Ground-state conditions on ⟨X⟩ for the transverse-field Ising ferromagnet on a three-coordinated hexagonal net, J = (−1, −1, −1), h = 1.5

Spins 1/2 with Pauli matrices X, Y, Z sit on an infinite three-coordinated hexagonal net. Its 3D cell has twelve sites (A1 to A12), and A4(0,0,−1) is A4 shifted by (0,0,−1) cells. Each cell's 18 bonds form three symmetry classes:
class 1, J₁ = −1: A1–A4(0,0,−1), A2–A3, A5–A12, A6–A7, A8–A11, A9–A10 (making dimers)
class 2, J₂ = −1: A1–A2, A3–A4, A5–A6, A7–A12(0,0,−1), A8–A10(−1,0,0), A9–A11(1,0,1) (making dimers)
class 3, J₃ = −1: A1–A5, A2–A8, A3–A7(0,1,1), A4–A9, A6–A11(0,−1,0), A10–A12 (making dimers)
H = Σ J ZᵢZⱼ − h Σ Xᵢ counts each bond once, with h = 1.5. Bound x, the mean of ⟨X⟩ over the sites, from both sides, for every periodic state that has the least energy per site, e.

Bounds and ranges are rounded outwards (lower ends down, upper ends up). Widths and percentages come from the printed numbers.

Let z₁, z₂, z₃ be the means of ⟨ZZ⟩ over each class and x that of ⟨X⟩ over the sites. Then e = −0.5 z₁ − 0.5 z₂ − 0.5 z₃ − 1.5 x. A ground state is stationary, ⟨[H, O]⟩ = 0 for any local O. It is also stable, ⟨P†[H, P]⟩ ≥ 0, as no local operator P can lower its energy (Bratteli–Kishimoto–Robinson). Both conditions are linear in the state, so they survive averaging over symmetries.

Call A1 site 0 and its neighbours A4(0,0,−1), A2, A5 sites 1 to 3. Then
  [H, Z₀]/2i = 1.5 Y₀
  [H, Y₀]/2i = −1.5 Z₀ + X₀Z₁ + X₀Z₂ + X₀Z₃
For P = aZ₀ + ibY₀, stability reads a²(1.5 x) + 2ab(1.5) + b²(1.5 x + z₁ + z₂ + z₃) ≥ 0 for all real a and b. So x > 0 and, since |⟨ZZ⟩| ≤ 1, the determinant gives 1.5 x² + 3x ≥ 1.5. That alone proves x ≥ 0.414.
Stationarity of Y₀Z₁, with equivalent strings merged, is
  x + 1.5 ⟨Y₀Y₁⟩ − 1.5 z₁ + ⟨X₀Z₁Z₂⟩ + ⟨X₀Z₁Z₃⟩ = 0.

Any state bounds e from above. These repeat a unit along the given cell vectors, perhaps with commuting or disjoint gates on top, so that interval arithmetic can evaluate them on the infinite lattice.
optimized unit | repeated by | e ≤
twelve unentangled spins | (1,0,0) (0,1,0) (0,0,1) | −1.875 + 10⁻⁶
twelve spins with 18 commuting gates exp(−iθSᶻSᶻ), one a bond, in local axes | (1,0,0) (0,1,0) (0,0,1) | −1.8868
one 16-site and one 8-site cluster | (1,0,0) (0,1,0) (0,0,2) | −1.8830
one 12-site cluster joined by three 4-site gates | (1,0,0) (0,1,0) (0,0,1) | −1.8879

The matrix ⟨P†Q⟩ over any list of operators is positive semidefinite in every state. A ground state averaged over symmetries keeps its energy, so entries can be equated under translations and 12 point operations, and many vanish or coincide by spin symmetries and time reversal. Optimizing over the remaining entries, or moments, is a semidefinite program, whose dual certificate is verified in interval arithmetic. The list is centred on A1, with 1 included, and reach is the sum of an operator's sites' distances from the centre, in bonds. This positivity uses X, Y, Z to reach 2 (30); H's own bond strings to reach 5 (21); other Pauli strings on bonds to reach 1 (24); products of spins two steps apart to reach 2 (81). Stability uses X, Y, Z to reach 2 (30); bond strings to reach 1 (27). The equations come from those short products O of two listed operators whose commutator needs no new moment. Each row minimizes and maximizes x, and also e where no trial energy is assumed.
row | constraints | moments | equations | x | width, of the possible 2 | e | seconds for x
1 | positivity, and e at most the unentangled state's | 1066 | 0 | 0.413 to 0.726 | 16% | ≥ −1.9021 | 1
2 | positivity, and e at most the best trial state's | 1066 | 0 | 0.456 to 0.682 | 11% | ≥ −1.9021 | 1
3 | positivity and stationarity, with no trial state | 1066 | 28 | −0.875 to 0.875 | 88% | −1.9018 to 1.9018 | 1
4 | row 3, and stability for P on one site | 1066 | 28 | 0.497 to 0.875 | 19% | −1.9018 to −1.5223 | 1
5 | row 3, and stability for sums of one-site operators | 1150 | 60 | 0.504 to 0.861 | 18% | −1.9010 to −1.6301 | 2
6 | row 5, with bond strings in those sums | 1318 | 132 | 0.533 to 0.856 | 16% | −1.9002 to −1.7214 | 4
7 | row 6 without stationarity | 1318 | 0 | 0.530 to 0.866 | 17% | −1.9014 to −1.7122 | 3
8 | row 6, and e at most the best trial state's | 1318 | 132 | 0.533 to 0.611 | 3.9% | ≥ −1.9002 | 3
9 | row 8 with longer lists | 3446 | 406 | 0.535 to 0.576 | 2.1% | ≥ −1.8941 | 47

Row 9 takes X, Y, Z to reach 3 (66); three-spin products to reach 2 (81) for positivity and X, Y, Z to reach 3 (66) for stability. The trial energy alone (row 2) leaves a window of 0.226, stability and stationarity alone (row 6) leave 0.323, and together (row 8) they leave 0.078. With no wavefunction at all, the conditions prove e ≤ −1.7214, which is weaker than even the unentangled state.

The rows' certificates aren't printed. Row 9 gives the best lower bound on e, and a trial state the best upper one. So −1.8941 ≤ e ≤ −1.8879, which is 0.0129 to 0.0191 below the unentangled state's −1.875. Quantum Monte Carlo on 1152 sites at temperature 1/10 gives an uncertified −1.8881 ± 0.0004.
The result is 0.535 ≤ x ≤ 0.576, from row 9. The unentangled state has 0.500, which is ruled out, and the best trial state has 0.536. Row 8 also bounds other symmetry-averaged means:
mean | proved range
z₁ | 0.643 to 0.728
z₂ | 0.643 to 0.728
z₃ | 0.643 to 0.728
ZZ on A1–A12 (2 steps apart) | 0.592 to 0.709
ZZ on A1–A3 (2 steps apart) | 0.592 to 0.709
ZZ on A1–A10 (3 steps apart) | 0.552 to 0.717

At other fields, row 6 needs no trial state to give:
h | x | e | width of e's range, relative to its lower end
0.5 | 0.167 to 0.617 | −1.5420 to −0.7946 | 48%
1 | 0.343 to 0.769 | −1.6715 to −1.2661 | 24%
2 | 0.739 to 0.909 | −2.2372 to −2.1808 | 2.5%
2.5 | 0.895 to 0.939 | −2.6648 to −2.6492 | 0.59%
3.5 | 0.965 to 0.969 | −3.6102 to −3.6080 | 0.061%